Bounding an observable with 2-RDM conditions: 8 electrons in 6 orbitals of V(NH₂)N⁺ with its V–N2 bond stretched to 2.40 Å

V(NH₂)N⁺, linear at the metal, with its V–N2 bond stretched from 1.84 to 2.40 Å. Bond lengths in Å: N2–H4 1.02; V–N5 1.56. We keep 8 electrons in 6 localized RHF/def2-SVP orbitals, and freeze the other 30. Filled in the mean field: 1 = σ(N2–H4), 2 = sp(N2), 3 = π(V–N5), 4 = p(N2). Empty: 5 = π*(N2–V–N5), 6 = σ*(N2–H4).

H = Σ h_pq E_pq + ½ Σ (pq|rs)(E_pq E_rs − δ_qr E_ps), where E_pq = a_p†a_q + b_p†b_q, and a and b annihilate up and down electrons. Our bounds are for this finite model, defined by these rounded integrals, with h_pq = h_qp, (pq|rs) = (qp|rs) = (rs|pq) and all others zero. Repulsion integrals under 2 were replaced by their mean field. All energies are in millihartree.
h11 = −3808, h22 = −3647, h33 = −2327, h44 = −3238, h55 = −2424, h66 = −2730, h12 = −237, h16 = −492, h26 = −23, h34 = 70, h35 = −201, h45 = −367
(11|11) = 763, (11|22) = 464, (11|33) = 143, (11|44) = 481, (11|55) = 224, (11|66) = 675, (22|22) = 651, (22|33) = 193, (22|44) = 500, (22|55) = 285, (22|66) = 445, (33|33) = 521, (33|44) = 191, (33|55) = 459, (33|66) = 139, (44|44) = 500, (44|55) = 278, (44|66) = 445, (55|55) = 490, (55|66) = 213, (66|66) = 664
(12|12) = 24, (14|14) = 38, (15|15) = 7, (16|16) = 165, (24|24) = 60, (25|25) = 8, (26|26) = 27, (34|34) = 13, (35|35) = 150, (45|45) = 78, (46|46) = 19, (56|56) = 4
(11|12) = 30, (11|16) = 53, (11|26) = 38, (11|34) = −3, (11|35) = 32, (11|45) = 122, (22|12) = 26, (22|16) = 119, (22|26) = −14, (22|34) = −15, (22|35) = 54, (22|45) = 94, (33|16) = 12, (33|26) = −5, (33|34) = 3, (33|35) = −52, (33|45) = −89, (44|12) = 21, (44|16) = 108, (44|34) = −10, (44|35) = 46, (44|45) = 105, (55|12) = 4, (55|16) = 36, (55|26) = −6, (55|34) = −23, (55|35) = 39, (55|45) = −72, (66|12) = 17, (66|16) = 11, (66|26) = 30, (66|34) = −3, (66|35) = 30, (66|45) = 110
(12|16) = 18, (12|26) = 19, (12|45) = 8, (14|15) = 16, (14|24) = 24, (14|25) = 9, (14|46) = 21, (14|56) = 10, (15|24) = 11, (15|25) = 4, (15|46) = 10, (15|56) = 5, (16|26) = −9, (16|35) = 6, (16|45) = 40, (24|25) = 17, (24|46) = 12, (24|56) = 7, (25|46) = 5, (25|56) = 2, (26|35) = −2, (26|45) = 3, (34|35) = −42, (34|45) = 9, (35|45) = −11, (46|56) = 9

We want two-sided bounds on A = n1, the number of electrons in σ(N2–H4), in the lowest singlet. Which conditions matter for it? The variational 2-RDM (two-electron reduced density matrix) lower bound, or bootstrap, is a semidefinite program. Its unknowns are the one- and two-body moments (expectation values), and it minimizes ⟨H⟩ under conditions that the true state meets. The moments that it finds, the minimizer, need not be those of any state. They can be taken real, and averaged over spin rotations and the changes of orbitals' signs that leave H unchanged. We start with the sum rules ⟨N⟩ = 8, ⟨E_pq N⟩ = 8⟨E_pq⟩ and ⟨S²⟩ = 0, and with ⟨O†O⟩ ≥ 0 for every O that removes two electrons (the P condition), adds two (Q) or moves one (G). To bound A, we minimize ⟨A⟩ or ⟨−A⟩ instead, with the ceiling ⟨H⟩ ≤ −16049.27, which is just above the energy of the trial state. At each step we try further conditions, going on to larger ones, up to a limit, if none gains much. We shortlist them by their results, and from that list keep the cheapest that narrows the range at least half as much as the best. Tables also give the gain in the energy bound.

For orbital 1, say, α1 = a1†a1, β1 = b1†b1, α1′ = 1 − α1, n1 = E11, m1 = 2 − n1, S1 is its spin, and z1, s1 and d1 project on zero, single and double occupation. A configuration lists the number of electrons in each orbital. We compare with a trial state, here the lowest singlet eigenvector, at −16049.279. Its main configurations, with their weights rounded down, are 222200 92.0%, 220220 4.1%, 222020 1.5%, 222110 0.76%, 022202 0.71%, 122111 0.29%. Numbers are computed in floating point unless they are called proved. Proved bounds are rounded outwards. Unproved energies and gains can be off by 1 in their last digit, as we round them so that they add up. Working uses the printed numbers, an expectation value given without working uses the unrounded moments, and a 0 may be a small number rounded.

The trial state has ⟨A⟩ = 1.98100. Adding λA to H, made Hermitian, would change its energy by λ⟨A⟩ − ½χλ² to second order, with χ = 0.0385 per hartree. So actual states with a small extra energy g can shift ⟨A⟩ by about √(2χg). P, Q and G bound the energy by −16051.691, which is g = 2.421 below the ceiling, and that suggests a range of ±0.01365. Diagonalizing H + λA for all λ shows that actual singlet states within that g shift it by −0.01613 and +0.01119 at most.

Step 1. The range is 1.96280 to 1.99092, a width of 0.02812. We always look at the end that is further from the trial state's value. Here that is the lower end, the minimizer of ⟨A⟩. We show a few of the moments, rounded, in units of 10⁻⁴. We mostly pick ones that differ a lot from the trial state's, or that A or a test below depends on.
moment | meaning | trial state | minimizer
d6 | σ*(N2–H4) doubly occupied | 83 | 173
m1 | holes in σ(N2–H4) | 190 | 372
n1 | electrons in σ(N2–H4) | 19810 | 19628
n6 | electrons in σ*(N2–H4) | 201 | 411
n5n6 | electrons in π*(N2–V–N5) times electrons in σ*(N2–H4) | 58 | 515
E21 | an electron from σ(N2–H4) to sp(N2) | 30 | 74
E61² | a pair from σ(N2–H4) to σ*(N2–H4) | −1738 | −2362
Against the trial state, the minimizer changes the terms of H that move no electrons by +21.37. Among the others, it saves most on moving a pair from σ(N2–H4) to σ*(N2–H4) (−10.31), then an electron from p(N2) to π*(N2–V–N5) (−5.33).
With K = n5 + n6 electrons excited, ⟨K(K − 1)⟩/⟨K⟩ would be 1 for double excitations alone. It is 0.97 in the trial state and 1.30 in the minimizer, whose excitations come in larger bunches.

In the first two steps we search separately for broken equations ⟨[H, E_pq]⟩ = 0, and may reserve a numbered test for one of them, even if other kinds of test promise more. To find the other numbered tests, we scan thousands of simple inequalities at the minimizer, and pick a few that it breaks, favouring short ones with a large estimated gain.

(1) An eigenstate's energy doesn't change to first order when sp(N2) is rotated into σ(N2–H4), so ⟨[H, E12]⟩ = 0. We write out the commutator's largest terms, with the moments as plain numbers, and add the others last.
⟨[H, E12]⟩ = ⟨−163 m1 + 138 E61E62 + 230 E21n6 + 9 E61² + 21.5 m1n6 − 165 E21 − 251 E21m1 + …⟩ = −163(0.0372) + 138(0.0365) + 230(0.0112) + 9(−0.2362) + 21.5(0.0666) − 165(0.0074) − 251(0.0043) + (−0.29) ≈ −1.73, which is impossible.

(2) The spin of p(N2) can couple to σ*(N2–H4) only while that holds one electron, and S4·S6 is −¾ in a singlet and ¼ in a triplet. So S4·S6 ≤ ¼ s6.
⟨¼ s6 − S4·S6⟩ = ¼(65) − 48 ≈ −32, which is impossible. The trial state gives 2.

(3) X = α1′ + β5 − α6 takes integer values, so X(X − 1) ≥ 0.
⟨½X(X − 1)⟩ = ⟨α6 + α1′β5 − α1′α6 − β5α6⟩ = 206 + 68 − 175 − 149 = −50, which is impossible. The trial state gives 5.

Erdahl's T1 condition is ⟨O†O + OO†⟩ ≥ 0 for any sum O of products of three annihilators. The three-body terms cancel. T2 is like T1, but for products of a creator followed by two annihilators. T2′ extends T2 by letting each of its two squares add its own single annihilators, on any of the same orbitals, to O. Braces limit O to some orbitals. Three sets in braces give the orbitals for each of O's three factors. We can ask that a few orbitals have a positive reduced density matrix, with only the electron numbers and spins that the other orbitals can complete. Its higher moments are new unknowns, shared with any other condition on those orbitals. The Brillouin conditions are ⟨[H, E_pq]⟩ = 0, which holds in any eigenstate.
A condition's cost is its number of Lagrange multipliers: one for an equation or inequality, and r(r + 1)/2 for each spin block with r rows, which makes 2034 for P, Q and G.
To search for good orbitals for a type of condition, we estimate the gains of many choices for the end that we look at, solve with up to three of the most promising, and list the best for that end. Other candidates may just take the orbitals of a numbered test. In all we solve with 9 conditions, and list 7.
condition | cost | energy gain | least ⟨A⟩ | greatest ⟨A⟩ | width
(1) alone | 1 | 0.000 | 1.96323 | 1.99087 | 0.02764
density matrix of {4,6} | 15 | 0.142 | 1.96370 | 1.99078 | 0.02708
Brillouin conditions | 15 | 0.000 | 1.96324 | 1.99086 | 0.02762
T1 on {3,4,5} | 37 | 1.090 | 1.96838 | 1.98900 | 0.02062
T2′ on {5}†{6}{1,2} | 81 | 1.118 | 1.96870 | 1.98906 | 0.02036
density matrix of {1,5,6} | 91 | 1.199 | 1.96863 | 1.98863 | 0.02000
density matrix of {3,4,5} | 91 | 1.156 | 1.96885 | 1.98889 | 0.02004
The Brillouin conditions close 0% of the energy gap, and 2% of the range. We keep T1 on {3,4,5}.

Step 2. We look at the lower end, the minimizer of ⟨A⟩.
moment | meaning | trial state | minimizer
d6 | σ*(N2–H4) doubly occupied | 83 | 149
m1 | holes in σ(N2–H4) | 190 | 316
n1 | electrons in σ(N2–H4) | 19810 | 19684
n6 | electrons in σ*(N2–H4) | 201 | 330
E61² | a pair from σ(N2–H4) to σ*(N2–H4) | −1738 | −2266

(4) This tests the amplitude for moving two electrons from σ(N2–H4) and π*(N2–V–N5) to p(N2) and σ*(N2–H4) with the T2 operators u = b6†a1a6 and v = b5†a4a6, writing (u,v) for ⟨u†v + vu†⟩.
(u,u) = ⟨α1α6β6′ + α1′α6′β6⟩ = ⟨α6 − α1′α6 + α1′β6 − α6β6⟩ = 165 − 158 + 140 − 149 = −2, which is already impossible
(v,v) = ⟨α4β5′α6 + α4′β5α6′⟩ = ⟨α6 + α4′β5 − α4′α6 − β5α6⟩ = 165 + 185 − 29 − 48 = 273
(u,v) = ⟨−a4†b6†b5a1⟩ = 54
For O = 6u − v, (O,O) = 36(−2) + 273 − 12(54) = −447, which is impossible. The trial state gives 61.

(5) W = S1·S6 − S4·S6 vanishes unless σ*(N2–H4) has an unpaired electron. If only orbital 1 has one too, W ≥ −¾, and if only 4 has, W ≥ −¼. If both have, W is 0 in the quartet and ±½√3 in the doublets. So, rounding down, W ≥ −⅞ s6.
⟨⅞ s6 + S1·S6 − S4·S6⟩ = ⅞(33) + (−27) − 17 ≈ −15.1, which is impossible. The trial state gives 3.2.

Doublet or quartet limits O to that spin. A triangle inequality says that the probabilities of an occupation pattern on three spin orbitals and of its opposite have a nonnegative sum. The stability condition is ⟨[O†, [H, O]]⟩ ≥ 0 for every combination O of the E_pq, which keeps N and S and so can't lower the energy.
We solve with 13 conditions, and list 8.
condition | cost | energy gain | least ⟨A⟩ | greatest ⟨A⟩ | width
(4) alone | 1 | 0.352 | 1.97035 | 1.98818 | 0.01783
Brillouin conditions | 15 | 0.000 | 1.96858 | 1.98894 | 0.02036
density matrix of {1,4,6} | 91 | 0.424 | 1.97070 | 1.98778 | 0.01708
doublet T1 on {5,6}{1,2,4}{1,2,4} | 171 | 0.226 | 1.96997 | 1.98862 | 0.01865
T2 on {1,4,6} | 423 | 0.220 | 1.96977 | 1.98855 | 0.01878
all triangle inequalities | 440 | 0.013 | 1.96845 | 1.98898 | 0.02053
T2′ on {1,4,5,6}†{6}{1,4,6} | 442 | 0.441 | 1.97121 | 1.98797 | 0.01676
stability condition | 666 | 0.000 | 1.96838 | 1.98900 | 0.02062
We keep (4) alone.

Step 3. We look at the lower end, the minimizer of ⟨A⟩.
moment | meaning | trial state | minimizer
d6 | σ*(N2–H4) doubly occupied | 83 | 133
n1 | electrons in σ(N2–H4) | 19810 | 19703
n6 | electrons in σ*(N2–H4) | 201 | 310
z1 | σ(N2–H4) empty | 77 | 131
E61² | a pair from σ(N2–H4) to σ*(N2–H4) | −1738 | −2174
⟨K(K − 1)⟩/⟨K⟩ is 1.16, against 0.97 in the trial state.

(6) The spin of σ*(N2–H4) can't pair fully with σ(N2–H4) and π*(N2–V–N5) at once. They have spin j ≤ 1, and its product with a spin ½ is at least −(j + 1)/2. So S6·(S1 + S5) ≥ −s6.
⟨s6 + S1·S6 + S5·S6⟩ = 44 + (−26) + (−26) = −8, which is impossible. The trial state gives 2.3.

(7) W = S1·S6 − S1·S5 vanishes unless σ(N2–H4) has an unpaired electron. If only orbital 6 has one too, W ≥ −¾, and if only 5 has, W ≥ −¼. If both have, W is 0 in the quartet and ±½√3 in the doublets. So, rounding down, W ≥ −⅞ s1.
⟨⅞ s1 + S1·S6 − S1·S5⟩ = ⅞(35) + (−26) − 18 ≈ −13.4, which is impossible. The trial state gives 5.4.

We solve with 20 conditions, and list 10. From a long list like this one we also drop some at random, but never the best of all for that end.
condition | cost | energy gain | least ⟨A⟩ | greatest ⟨A⟩ | width
(6) alone | 1 | 0.002 | 1.97037 | 1.98818 | 0.01781
Brillouin conditions | 15 | 0.005 | 1.97048 | 1.98809 | 0.01761
density matrix of {1,5,6} | 91 | 0.076 | 1.97092 | 1.98796 | 0.01704
(7) for every choice of orbitals | 120 | 0.004 | 1.97041 | 1.98818 | 0.01777
T1 on {1,2,4,6} | 220 | 0.233 | 1.97221 | 1.98757 | 0.01536
density matrices of {1,3,6}, {1,4,6}, {1,5,6} and {4,5,6} | 364 | 0.241 | 1.97194 | 1.98728 | 0.01534
T2′ on {1,4,5,6}†{6}{1,3,4} | 673 | 0.114 | 1.97127 | 1.98784 | 0.01657
T1 on {1,2,4,5,6} | 875 | 0.348 | 1.97305 | 1.98711 | 0.01406
T1 on {1,4}{2,3,5,6}{1,2,3,4,5,6} | 1312 | 0.256 | 1.97225 | 1.98742 | 0.01517
T2 on {1,2,3,4,5,6}†{1,4}{1,4,6} | 1347 | 0.229 | 1.97218 | 1.98755 | 0.01537
We keep T1 on {1,2,4,6}.

Step 4. We look at the lower end, the minimizer of ⟨A⟩. The unit is now 10⁻⁵.
moment | meaning | trial state | minimizer
d6 | σ*(N2–H4) doubly occupied | 834 | 1274
n1 | electrons in σ(N2–H4) | 198100 | 197221
m3n6 | holes in π(V–N5) times electrons in σ*(N2–H4) | 185 | 1752
n5n6 | electrons in π*(N2–V–N5) times electrons in σ*(N2–H4) | 583 | 2509
E61² | a pair from σ(N2–H4) to σ*(N2–H4) | −17376 | −21224
⟨K(K − 1)⟩/⟨K⟩ is 1.20, against 0.97 in the trial state.

(8) This tests the amplitude for moving two electrons from σ(N2–H4) and π*(N2–V–N5) to p(N2) and σ*(N2–H4) with the T2 operators u = b6†a1a6, v = b1†a1a2 and w = b5†a4a6.
(u,u) = ⟨α1α6β6′ + α1′α6′β6⟩ = ⟨α6 − α1′α6 + α1′β6 − α6β6⟩ = 1478 − 1388 + 1198 − 1274 = 14
(v,v) = ⟨α1β1′α2 + α1′β1α2′⟩ = ⟨β1′ − α1′β1′ + α1′α2′ − β1′α2′⟩ = 1389 − 1161 + 8 − 35 = 201
(w,w) = ⟨α4β5′α6 + α4′β5α6′⟩ = ⟨α6 + α4′β5 − α4′α6 − β5α6⟩ = 1478 + 1776 − 180 − 671 = 2403
(u,v) = ⟨−a2†b6†b1a6⟩ = 35
(u,w) = ⟨−a4†b6†b5a1⟩ = 241
(v,w) = 0
For O = 8u − v − w, (O,O) = 64(14) + 201 + 2403 − 16(35) − 16(241) + 2(0) = −916, which is impossible. The trial state gives 465.

We solve with 22 conditions, and list 10.
condition | cost | energy gain | least ⟨A⟩ | greatest ⟨A⟩ | width
(8) alone | 1 | 0.089 | 1.97266 | 1.98720 | 0.01454
(8) with any coefficients | 6 | 0.095 | 1.97266 | 1.98716 | 0.01450
Brillouin conditions | 15 | 0.004 | 1.97234 | 1.98750 | 0.01516
quartet T2 on {1,4,5,6} | 300 | 0.178 | 1.97324 | 1.98677 | 0.01353
density matrix of {1,4,5,6} | 507 | 0.378 | 1.97495 | 1.98568 | 0.01073
quartet T2 on {1,2,4,5}†{1,4,5,6}{3,4,5,6} | 820 | 0.188 | 1.97351 | 1.98674 | 0.01323
T2′ on {1,3,4,5}†{5,6}{1,5,6} | 981 | 0.097 | 1.97292 | 1.98721 | 0.01429
T2 on {1,2,3,4,5}†{1,4}{5,6} | 1030 | 0.110 | 1.97282 | 1.98702 | 0.01420
quartet T2 on {1,2,4,5,6} | 1275 | 0.356 | 1.97449 | 1.98567 | 0.01118
T2 on {1,4,5,6}†{1,4,5}{1,5,6} | 1896 | 0.182 | 1.97327 | 1.98671 | 0.01344
We keep the density matrix of {1,4,5,6}.

For comparison, we add whole conditions to P, Q and G in place of ours.
condition | cost | energy gap | width | width with the Brillouin conditions too
all of T1 | 2695 | 0.596 | 0.01386 | 0.01370
all of T2′ | 30201 | 0.048 | 0.00422 | 0.00419

For the conditions that we kept, the Lagrange multipliers write A and −A as constants plus terms with nonnegative expectation values (sum-of-squares certificates, too long to print). Rounding them and the trial state, checking in exact arithmetic and rounding the result outwards proves 1.97495 ≤ ⟨A⟩ ≤ 1.98568.